The lowest band of a two-dimensional electron in a stepped magnetic field

H = −∂²/∂x² + (−i∂/∂y − A(x))² + V(x) acts in the continuum plane. The field B = A′ is 2 for x < 0, 0 for 0 < x < 2 and 1 for x > 2, and A(0) = 0. V is −0.5 for 0 < x < 2, and otherwise 0. Enclose E, the bottom of the spectrum.

Bounds are rounded outwards (lower ones down, upper ones up), and the least values of G and the parabolas' minima are rounded down. Gaps come from the printed numbers.

Here A = 2x, 0 and x − 2 in turn. For ψ = e^(iky)f(x), the potential for f is (A − k)² + V, with lowest level E(k). The commutator of the two velocities gives H ≥ B + V ≥ −0.5. Keeping some kinetic energy, H ≥ −0.75∂²/∂x² + ½B + V, a potential with steps 1, −0.5 and 0.5 whose spectrum starts above 0.032.

From above, take f = 4 + 3x − x² on −1 < x < 4, and 0 elsewhere.
x | ∫f² | ∫f′² | ∫Af² | ∫A²f²
−1 to 0 | 181/30 | 49/3 | −97/30 | 284/105
0 to 2 | 976/15 | 14/3 | 0 | 0
2 to 4 | 496/15 | 62/3 | 292/15 | 1808/105
The best k is ⟨A⟩ ≈ 0.1558, with energy 0.4000 + 0.1913 − 0.0243 − 0.3123 (the last from V), so E ≤ 0.255.

At k = 0, for any continuous F, expanding ∫(f′ + Ff)² ≥ 0 bounds E(k) by the least of G = F′ − F² + A² + V.
x | F | G | least
below −0.5 | −0.74 + 1.6x | 1.0524 + 2.368x + 1.44x² | 0.078
−0.5 to −0.25 | −0.84 + 1.4x | 0.6944 + 2.352x + 2.04x² | 0.028
−0.25 to 0 | −0.89 + 1.2x | 0.4079 + 2.136x + 2.56x² | 0.033
0 to 0.25 | −0.89 + 1.32x | 0.0279 + 2.3496x − 1.7424x² | 0.027
0.25 to 0.5 | −0.77 + 0.84x | −0.2529 + 1.2936x − 0.7056x² | 0.026
0.5 to 0.75 | −0.67 + 0.64x | −0.3089 + 0.8576x − 0.4096x² | 0.017
0.75 to 1 | −0.61 + 0.56x | −0.3121 + 0.6832x − 0.3136x² | 0.023
1 to 1.25 | −0.57 + 0.52x | −0.3049 + 0.5928x − 0.2704x² | 0.013
1.25 to 1.5 | −0.62 + 0.56x | −0.3244 + 0.6944x − 0.3136x² | 0.011
1.5 to 1.75 | −0.8 + 0.68x | −0.46 + 1.088x − 0.4624x² | 0.027
1.75 to 2 | −1.22 + 0.92x | −1.0684 + 2.2448x − 0.8464x² | 0.035
2 to 2.25 | −0.42 + 0.52x | 4.3436 − 3.5632x + 0.7296x² | 0.020
2.25 to 2.5 | −0.51 + 0.56x | 4.2999 − 3.4288x + 0.6864x² | 0.017
above 2.5 | −1.11 + 0.8x | 3.5679 − 2.224x + 0.36x² | 0.133
So E(0) ≥ 0.011, against an uncertified estimate of 0.099. That is weaker than the commutator bound.

Outside −4 ≤ k ≤ 4, |A − k| ≥ 4 for 0 ≤ x ≤ 2. Any zero of A − k then has 2.5 magnetic lengths of uniform field on each side. Cut out with Neumann ends, that oscillator starts above 0.98|B|, and the potential is higher everywhere else, so E(k) ≥ 0.98. In between, E(k) − k² is a minimum of functions linear in k, so it's concave and lies above its chords. Fine step potentials bound E(k) at each node:
k | E(k) ≥ | parabola below E back to the last node (rounded) | its minimum
−4 | 1.999 | – | –
−2 | 1.898 | k² + 5.9495k + 9.7970 | 0.947 at −2.97
−0.6 | 0.424 | k² + 1.5471k + 0.9923 | 0.393 at −0.77
0 | 0.098 | k² + 0.0567k + 0.0980 | 0.097 at −0.03
0.2 | 0.122 | k² − 0.0800k + 0.0980 | 0.096 at 0.04
0.8 | 0.528 | k² − 0.3233k + 0.1467 | 0.122 at 0.2
2 | 0.995 | k² − 2.4108k + 1.8167 | 0.363 at 1.21
3 | 0.999 | k² − 4.9960k + 6.9870 | 0.746 at 2.50
4 | 0.999 | k² − 7.0000k + 12.9990 | 0.749 at 3.50
The weakest stretch, 0 to 0.2, gives E ≥ 0.096.

Finite elements at k = 0.028 give E ≤ 0.098335. Adding nodes where the bound is weakest, with each E(k) bounded to five places:
nodes | weakest k | lower | gap/max abs(B) | seconds
2 | 0.06 | −15 | 7.5 | 0.9
4 | −1.76 | −3.1 | 1.6 | 1
7 | 3.00 | −0.01 | 0.054 | 2
11 | 0.03 | 0.098247 | 4.4e-5 | 3
12 | 0.03 | 0.098294 | 2.1e-5 | 4
With 12 nodes, the parabolas stay above the unrounded upper bound outside [0, 0.04], so any minimizing k lies there.

At k = 0.028, ⟨x⟩ ≈ 1.18, ⟨(A − k)²⟩ ≈ 0.100 and E″ ≈ 1.7, and the regions hold 0.0723, 0.7656 and 0.1621 of the state (uncertified). The band dips at least 0.901 below the bulk Landau level 1.